Temple's bound by hand for the lowest Pᵉ level of charges −3, −1, +13 with masses 3, 2, 12

Particles 1, 2 and 3 have charges −3, −1, +13 and masses 3, 2, 12, and move in continuous space. With ħ = 1,
H = p₁²/6 + p₂²/4 + p₃²/24 − 39/r₁ − 13/r₂ + 3/r₁₂,
where r₁ and r₂ are measured from particle 3 and p₃ = −p₁ − p₂.
The Pᵉ sector has L = 1 and even parity. It has no s orbitals, so its continuum starts at E∞ = −456.3, the 2p energy of the pair (1, 3), whose reduced mass is 2.4. Enclose its lowest level E₁ with a single exponential, relative to the binding energy B = E∞ − E₁.

Bounds are rounded outwards (lower ones down, upper ones up). Gaps and the final percentages come from the printed numbers.

Removing the recoil. Particle 3's kinetic energy and a share of particle 1's attraction form a hydrogenic problem, with no s wave in this sector, so p₃²/24 − 7.8/r₁ ≥ −12 × 7.8²/8. That leaves an atom with a fixed centre:
H ≥ H′ = p₁²/6 + p₂²/4 − 31.2/r₁ − 13/r₂ + 3/r₁₂ − 91.26

The next level. Removing the positive term 3/r₁₂ lowers the first levels to −498.55 (2p2p), −475.0777… (2p3p) and −466.8625 (2p4p). On 2p2p and 2p3p, r₁₂ has the matrix D ≈ [0.20083, −0.066056; −0.066056, 0.48462], and by Cauchy–Schwarz 1/r₁₂ is at least the operator that is D⁻¹ on them and 0 elsewhere (Bazley's projection). Adding 3D⁻¹ to their energies gives [−482.9108, 2.1317; 2.1317, −468.5967], with eigenvalues −483.222 and −468.286. 2p4p and the higher states stay put, so, rounding down, E₂ ≥ −468.29. With no level in between, (H − E₁)(H + 468.29) ≥ 0, which is Temple's E₁ ≥ ⟨H⟩ − σ²/(−468.29 − ⟨H⟩) for a state with ⟨H⟩ < −468.29 and variance σ².

An uncorrelated function. Take φ = A exp(−46.8r₁ − 5.5r₂), with wⱼ = xⱼ + iyⱼ, A = w₁z₂ − z₁w₂ and θᵢ the angle at particle i:
Hφ/φ ≈ −465.123 − 79/(12r₂) + 3/r₁₂ − 21.45 cos θ₃.
Here ⟨1/r₂⟩ = 2.75, ⟨1/r₁₂⟩ ≈ 2.714 and ⟨cos θ₃⟩ = 0, so ⟨H⟩ ≈ −465.123 − 18.104 + 8.142 = −475.085, which rounds up to −475.08. Also ⟨1/r₁₂²⟩ ≈ 9.721, ⟨1/r₂²⟩ = 121/12, ⟨1/(r₂r₁₂)⟩ ≈ 9.780, ⟨cos² θ₃⟩ = 0.2 and ⟨cos θ₃/r₁₂⟩ ≈ 0.09898. The covariances of 1/r₂, 1/r₁₂ and cos θ₃ are
[2.52, 2.32, 0; 2.32, 2.36, 0.0990; 0, 0.0990, 0.200].
Weighted by the coefficients in Hφ/φ, the diagonal gives 109 + 21 + 92 and the cross terms −104, so σ² ≈ 118. Subtracting 118/6.79 gives −492.5 ≤ E₁ ≤ −475.08.

A correlated function. Take φ = A exp(−46.8r₁ − 6.5r₂ − 1.25r₁₂):
Hφ/φ ≈ −469.2740 − 65/(12r₂) + 61/(12r₁₂) − 19.5 cos θ₁ − 4.0625 cos θ₂ − 25.35 cos θ₃.
Here ⟨1/r₂⟩ ≈ 3.8596, ⟨1/r₁₂⟩ ≈ 3.7948, ⟨cos θ₁⟩ ≈ 0.13546, ⟨cos θ₂⟩ ≈ 0.97532 and ⟨cos θ₃⟩ ≈ 0.026050, so ⟨H⟩ ≈ −469.2740 − 20.9062 + 19.2902 − 2.6415 − 3.9622 − 0.6604 = −478.1541, which rounds up to −478.15. The covariances of 1/r₂, 1/r₁₂, cos θ₁, cos θ₂ and cos θ₃ are
[4.908, 4.320, 0.1846, −0.06932, −0.001851; 4.320, 4.518, −0.009035, −0.06505, 0.1846; 0.1846, −0.009035, 0.1976, −0.002780, −0.1908; −0.06932, −0.06505, −0.002780, 0.002545, −0.002962; −0.001851, 0.1846, −0.1908, −0.002962, 0.2005].
Weighted by the coefficients in Hφ/φ, the diagonal gives 144.00 + 116.75 + 75.14 + 0.04 + 128.85 and the cross terms −435.25, so σ² ≈ 29.5. Subtracting 29.5/9.86 gives −481.15 ≤ E₁ ≤ −478.15.

For scale, a separate calculation with 111 Hylleraas terms gives −478.618518 ≤ E₁ ≤ −478.618422, whose upper end gives B ≈ 22.3. These are several choices of exp(−αr₁ − βr₂ + γr₁₂), some tuned on a coarse grid:
choice | α, β, γ | E₁ ≤ | σ² | E₁ ≥ | gap/B
hydrogenic | 46.8, 78/7, 0 | −476.59 | 363.6 | −520.4 | 2.0
tuned for ⟨H⟩ at γ = 0 | 46.8, 9, 0 | −478.11 | 206.2 | −499.2 | 0.95
tuned for Temple at γ = 0 | 46.8, 5.5, 0 | −475.08 | 118 | −492.5 | 0.78
tuned for ⟨H⟩ | 46.3, 7.5, −1.5 | −478.56 | 42.3 | −482.68 | 0.18
tuned for Temple | 46.8, 6.5, −1.25 | −478.15 | 29.5 | −481.15 | 0.13
exact cusps | 46.8, 78/7, 1.8 | −476.12 | 973 | −601 | 5.6

One more term, ψ = (1 + t f) A exp(−46.8r₁ − 6.5r₂ − 1.25r₁₂), with t chosen for the lower bound:
f | t | E₁ ≤ | σ² | E₁ ≥ | gap/B
r₁r₂ cos θ₃ | 0.42 | −478.157 | 27.7 | −480.97 | 0.13
r₁ | 0.11 | −478.159 | 28.0 | −481.00 | 0.13
r₂² | 1.5 | −477.379 | 31.4 | −480.84 | 0.16
The table leaves out f = r₁₂, r₁₂², (r₁ − r₂)², r₁r₂, r₂ and (r₁₂ − r₂), each of which removes under 3% of the lower bound's error. For f = r₂², in Lehmann's form, E₁ ≥ −468.29 + ‖(H + 468.29)ψ‖²/⟨ψ|H + 468.29|ψ⟩ ≈ −468.29 − (126.8 + 21.66t + 2.288t²)/(9.864 + 2.055t + 0.07149t²), which at t = 1.5 is at least −480.84.

Measured from −478.618422, that function's upper bound is 5.6% of B higher and its lower bound 10% lower, against 89% without repulsion. Bazley's small matrix itself gives E₁ ≥ −483.23, which is 21% lower.